Moment hierarchy for the spin-1/2 XY model on a bond-depleted body-centred cubic lattice, J = (1, 0.5, 0.2, 0.5)

Spins 1/2 with Pauli matrices X, Y, Z sit on an infinite body-centred cubic lattice with 1/5 of its bonds removed. Its 3D cell has five sites (A, B1, B2, C1, C2), and C1(1,0,0) is C1 shifted by (1,0,0) cells. Each cell's 16 bonds form four symmetry classes:
class 1, J₁ = 1: B1–C1, B1–C1(1,0,0), B1–C1(1,1,0), B2–C2, B2–C2(−1,0,0), B2–C2(−1,−1,0) (making sheets)
class 2, J₂ = 0.5: A–B1, A–B1(0,−1,0), A–B1(−1,−1,0), A–B2, A–B2(1,0,0), A–B2(0,−1,0) (making sheets)
class 3, J₃ = 0.2: B1–C2, B2–C1 (making dimers)
class 4, J₄ = 0.5: A–C1(0,−1,−1), A–C2(0,0,1) (making three-site paths)
H = Σ J (XᵢXⱼ + YᵢYⱼ) counts each bond once. Bound the ground-state energy per site, e.

Bounds and proved ranges are rounded outwards (lower ends down, upper ends up). Gaps and percentages come from the printed numbers.

Let t₁, t₂, t₃, t₄ be the means of ⟨XX + YY⟩ over each class. Then e = 1.2 t₁ + 0.6 t₂ + 0.08 t₃ + 0.2 t₄. Averaged over spin rotations about z, a bond has ⟨XX⟩ = ⟨YY⟩ = t/2. Squares give a first bound. Products are symmetrized, so that anticommuting strings cancel, and a string outside H is bounded by ±1.
Call A site 0 and B1, B2, B1(0,−1,0), B2(1,0,0), B2(0,−1,0), B1(−1,−1,0), C2(0,0,1), C1(0,−1,−1) sites 1 to 8, with T₁ = X₀X₁+X₀X₂+X₀X₃+X₀X₄+X₀X₅+X₀X₆+Y₀Y₁+Y₀Y₂+Y₀Y₃+Y₀Y₄+Y₀Y₅+Y₀Y₆ and T₂ = X₀X₇+X₀X₈+Y₀Y₇+Y₀Y₈. For V = 7.78 + 0.53 T₁ + T₂,
  0 ≤ V² = 60.5284 + 8.2468 T₁ + 15.56 T₂ + 0.2809 T₁² + 1.06 T₁T₂ + T₂².
On average T₁ = 6t₂, T₂ = 2t₄, T₁² ≤ 84, T₁T₂ ≤ 24 and T₂² ≤ 12, so 49.4808 t₂ + 31.12 t₄ ≥ −121.564.
Call B1 site 0 and C1, C1(1,0,0), C1(1,1,0), A, A(0,1,0), A(1,1,0), C2 sites 1 to 7, with T₁ = X₀X₁+X₀X₂+X₀X₃+Y₀Y₁+Y₀Y₂+Y₀Y₃, T₂ = X₀X₄+X₀X₅+X₀X₆+Y₀Y₄+Y₀Y₅+Y₀Y₆ and T₃ = X₀X₇+Y₀Y₇. For V = 7.46 + T₁ + 0.57 T₂ + 0.17 T₃,
  0 ≤ V² = 55.6516 + 14.92 T₁ + 8.5044 T₂ + 2.5364 T₃ + T₁² + 1.14 T₁T₂ + 0.34 T₁T₃ + 0.3249 T₂² + 0.1938 T₂T₃ + 0.0289 T₃².
On average T₁ = 3t₁, T₂ = 3t₂, T₃ = t₃, T₁² ≤ 24, T₁T₂ ≤ 18, T₁T₃ ≤ 6, T₂² ≤ 24, T₂T₃ ≤ 6 and T₃² ≤ 4, so 44.76 t₁ + 25.5132 t₂ + 2.5364 t₃ ≥ −111.2876.
Call C1 site 0 and B1, B1(−1,0,0), B1(−1,−1,0), B2, A(0,1,1) sites 1 to 5, with T₁ = X₀X₁+X₀X₂+X₀X₃+Y₀Y₁+Y₀Y₂+Y₀Y₃, T₂ = X₀X₄+Y₀Y₄ and T₃ = X₀X₅+Y₀Y₅. For V = 6.56 + 0.98 T₁ + 0.25 T₂ + T₃,
  0 ≤ V² = 43.0336 + 12.8576 T₁ + 3.28 T₂ + 13.12 T₃ + 0.9604 T₁² + 0.49 T₁T₂ + 1.96 T₁T₃ + 0.0625 T₂² + 0.5 T₂T₃ + T₃².
On average T₁ = 3t₁, T₂ = t₃, T₃ = t₄, T₁² ≤ 24, T₁T₂ ≤ 6, T₁T₃ ≤ 6, T₂² ≤ 4, T₂T₃ ≤ 2 and T₃² ≤ 4, so 38.5728 t₁ + 3.28 t₃ + 13.12 t₄ ≥ −86.0332.
Multiplying by 0.002471, 0.01872 and 0.009382 and adding gives e ≥ −3.19086 + R, with the remainder R = 0.00021 t₁ + 0.00013 t₂ + 0.00175 t₃ + 0.00002 t₄ (rounded away from zero). Since t₁ ≥ −2, t₂ ≥ −2, t₃ ≥ −2 and t₄ ≥ −2, R ≥ −0.00422. So e ≥ −3.1951.

Any state bounds e from above. These repeat a unit along the given cell vectors, perhaps with commuting or disjoint gates on top, so that interval arithmetic can evaluate them on the infinite lattice.
optimized unit | repeated by | e ≤
ten unentangled spins | (1,0,0) (0,1,2) (0,1,0) | −2.08 + 10⁻⁶
ten spins with 32 commuting gates exp(−iθSᶻSᶻ), one a bond, in local axes | (1,0,0) (0,1,2) (0,1,0) | −2.1973
one 15-site and one 5-site cluster | (1,2,0) (1,0,0) (0,1,2) | −2.1392
two 10-site clusters joined by four 4-site gates | (1,2,2) (1,2,0) (1,0,0) | −2.1851

The matrix ⟨P†Q⟩ over any list of operators is positive semidefinite in every state. A ground state averaged over symmetries keeps its energy, so entries can be equated under translations and 12 point operations, and many vanish or coincide by spin symmetries and time reversal. Optimizing over the remaining entries, or moments, is a semidefinite program, whose dual certificate is verified in interval arithmetic. Lists are centred on A, B1 and C1, with 1 included, and reach is the sum of an operator's sites' distances from the centre, in bonds. For example, with A, B1, C2(0,0,1), B2 as sites 0 to 3, the matrix's real part includes
P \ Q | X₀ | X₁ | X₂ | iZ₀Y₂ | iZ₀Y₃
X₀ | 1 | (1/2)t₂ | (1/2)t₄ | (1/2)t₄ | (1/2)t₂
X₁ | (1/2)t₂ | 1 | ⟨X₁X₂⟩ | 0 | 0
X₂ | (1/2)t₄ | ⟨X₁X₂⟩ | 1 | −⟨Z₀Z₂⟩ | 0
iZ₀Y₂ | (1/2)t₄ | 0 | −⟨Z₀Z₂⟩ | 1 | ⟨Y₂Y₃⟩
iZ₀Y₃ | (1/2)t₂ | 0 | 0 | ⟨Y₂Y₃⟩ | 1

rung | operators added (how many at each centre) | moments | e ≥ | relative gap to −2.1973 | uncertified t₁, t₂, t₃, t₄ | seconds
1 | X, Y, Z to reach 1 (27+24+18); H's own bond strings to reach 1 (16+14+10) | 34 | −2.9416 | 34% | −1.41, −1.41, −1.41, −1.41 | <0.1
2 | X, Y, Z to reach 4 (519+516+495); H's own bond strings to reach 3 (104+88+72) | 1142 | −2.9416 | 34% | −1.41, −1.41, −1.41, −1.41 | 3
3 | other Pauli strings on bonds to reach 1 (56+49+35) | 1237 | −2.2748 | 3.5% | −1.14, −1.03, −0.96, −1.05 | 4
4 | other Pauli strings on bonds to reach 3 (364+308+252) | 2717 | −2.2682 | 3.2% | −1.14, −1.03, −0.96, −1.04 | 12

Starting from rung 3's −2.2748, each group of operators is either dropped or extended by one shell, and the extensions' gains were used to choose rung 4:
operators | e ≥ if dropped | next reach (how many) | moments | e ≥ if extended
X, Y, Z | −2.4435 | not run | – | –
H's own bond strings | −2.2748 | 5 (344+306+290) | 2602 | −2.2748
other Pauli strings on bonds | −2.9416 | 3 (364+308+252) | 2717 | −2.2682
Dropping other Pauli strings on bonds costs most, 0.6668 or 860% of that rung's gap. Of the extensions that were run, that of other Pauli strings on bonds gains most, 0.0066 or 8.5% of that rung's gap.

Rung 4 raises the −3.1951 worked out above to −2.2682, with a separate certificate that isn't printed. So −2.2682 ≤ e ≤ −2.1973, which is 0.1173 to 0.1882 below the unentangled state's −2.08. Quantum Monte Carlo on 1080 sites at temperature 1/10 gives an uncertified −2.2121 ± 0.0009, 79% of the way from the lower bound to the upper. Minimizing and maximizing a mean under rung 3 and e ≤ −2.1973 bounds it too.
symmetry-averaged mean | rung 4, uncertified | best trial state | proved range
t₁ | −1.137 | −1.092 | −1.183 to −1.035
t₂ | −1.031 | −1.010 | −1.103 to −0.852
t₃ | −0.957 | −0.950 | not run
t₄ | −1.042 | −1.023 | −1.268 to −0.567
XX on A–C1 (2 steps) | 0.507 | not run | 0.360 to 0.584
XX on A–A(1,0,0) (2 steps) | 0.513 | not run | 0.282 to 0.666
XX on A–A(0,0,1) (3 steps) | −0.506 | not run | −0.664 to −0.093
XX on A–B1(1,0,0) (3 steps) | −0.488 | not run | not run
XX on A–B1(0,0,−1) (4 steps) | 0.488 | not run | not run

At other values of J₄, rung 3 and a state with commuting gates, its repeating unit and angles chosen afresh for each row, give these bounds, beside the rung's uncertified means:
J₄ | e ≥ | e ≤ | relative gap | t₁ | t₂ | t₃ | t₄ | XX on A–C1
−0.1 | −2.1153 | −2.0392 | 3.7% | −1.15 | −1.04 | −0.95 | 0.91 | 0.52
0.1 | −2.1153 | −2.0392 | 3.7% | −1.15 | −1.04 | −0.95 | −0.91 | 0.52
0.3 | −2.1927 | −2.1166 | 3.6% | −1.14 | −1.04 | −0.95 | −1.00 | 0.51
0.7 | −2.3598 | −2.2802 | 3.5% | −1.14 | −1.03 | −0.96 | −1.08 | 0.50
0.9 | −2.4474 | −2.3651 | 3.5% | −1.13 | −1.02 | −0.96 | −1.11 | 0.50
1.3 | −2.6290 | −2.5402 | 3.5% | −1.12 | −1.01 | −0.96 | −1.16 | 0.49